Glauber dynamics of a lattice gas on the cubic lattice

Every site of the cubic lattice (each site has 6 neighbours) has a particle (●) or none (○). A configuration's weight has a factor 1/4 per bond with both ends occupied and 1/3 per particle. At rate 1 each site is redrawn given the rest. Bound the generator's least nonzero decay rate Δ, for all large periodic systems whose sides are multiples of 6 cells.

All bounds and ranges are rounded outwards (lower limits down, upper ones up). The percentage width comes from the printed bounds.

Dobrushin's bound. A one-site difference between two coupled copies heals at rate 1. It spreads to a neighbour no faster than its influence, the total variation by which it changes that neighbour's law. So Δ ≥ 1 − Σ influence. Throughout, outside neighbours are treated as independent, even if shared or adjacent, which only adds cases. A site's law, as one neighbour (the partner) changes, with one row for each value of its odds:
other neighbours | odds ●:○ without the partner | P(●) if the partner is ●, ○ | influence (decimals rounded up)
●●●●● | 1:3072 | 1/12289, 1/3073 | 0.00025
●●●●○ | 1:768 | 1/3073, 1/769 | 0.00098
●●●○○ | 1:192 | 1/769, 1/193 | 0.0039
●●○○○ | 1:48 | 1/193, 1/49 | 144/9457
●○○○○ | 1:12 | 1/49, 1/13 | 36/637
○○○○○ | 1:3 | 1/13, 1/4 | 9/52
Here 1 − (6·9/52) is −1/26, so it fails.

Pairs. Minus the generator is a sum H of projectors hₓ = 1 − (conditional average over site x), which commute unless adjacent, so H² ≥ H + Σ{h,h′} over bonds. Also {h,h′} ≥ −c(h + h′), with c the two sites' maximal correlation given the rest. The largest distinct values:
their odds without each other | joint weights | c²
1:3, 1:3 | [[1,12], [12,36]] | 108²/(13·48·13·48) = 81/2704
So the largest c equals the largest influence, and this gains nothing on Dobrushin.

The coefficient of h may depend on the other sites, which h leaves alone. An exact check shows {h,h′} + ah + a′h′ ≥ 0 with these a, listed by the site's odds without its partner, for partner ●, ○:
1:3072 → −0.122, 3.832; 1:768 → −0.665, 0.081; 1:192 → 0.159, 0.004; 1:48 → 0.265, 0.014; 1:12 → 0.374, 0.05; 1:3 → 0.556, 0.134
Over its bonds, a site's a add up to −6·0.122 = −0.732 amid ●●●●●●; 3.832 − 5·0.665 = 0.507 amid ●●●●●○; 2·0.081 + 4·0.159 = 0.798 amid ●●●●○○; 3·0.004 + 3·0.265 = 0.807 amid ●●●○○○; 4·0.014 + 2·0.374 = 0.804 amid ●●○○○○; 5·0.05 + 0.556 = 0.806 amid ●○○○○○; 6·0.134 = 0.804 amid ○○○○○○. The largest possible sum is 0.807, so Δ ≥ 0.193.

Clusters. A semidefinite program shares the products in H² among the bonds and the connected sets of k sites, so that each set's Σb{h,h′} + Σah is ≥ 0 for every boundary. Then Δ ≥ 1 − Σa, summed over the sets that contain a site.
k | shapes | boundary cases | Δ ≥ (each a constant) | Δ ≥ (each a depends on the neighbours) | unknowns in the latter | seconds
2 | 1 | 21 | fails (≈ −0.038) | 0.196 | 12 | 0.02
3 | 1 | 126 | 0.0460 | 0.233 | 41 | 0.3
4 | 3 | 830 | 0.122 | 0.261 | 95 | 10
Without the positive products of non-neighbours, k = 4 gives 0.217.

Upper bound. Δ ≤ ⟨H²⟩/⟨H⟩ for any test function. Take Σεₓuₓ, with u = 1, 0 on ●, ○ and ε alternating in sign. With dₓ = hₓuₓ, the ratio is 1 + 2Σ_bonds Re(ε*ε′)⟨dd′⟩/Σ_sites |ε|²⟨d²⟩. Each average lies between its extremes over all boundary conditions of a surrounding patch:
patch | ⟨d²⟩ | ⟨dd′⟩ | Δ ≤
12 sites (0.02 s) | 0.071 to 0.184 | 0.0064 to 0.028 | 0.792
14 sites (0.03 s) | 0.071 to 0.18 | 0.0064 to 0.0279 | 0.787
20 sites (0.7 s) | 0.071 to 0.162 | 0.0064 to 0.0261 | 0.763
Per cell, the last is 1 + (−6·0.0064)/(0.162). So 0.261 ≤ Δ ≤ 0.763, a width of 66% of the upper bound.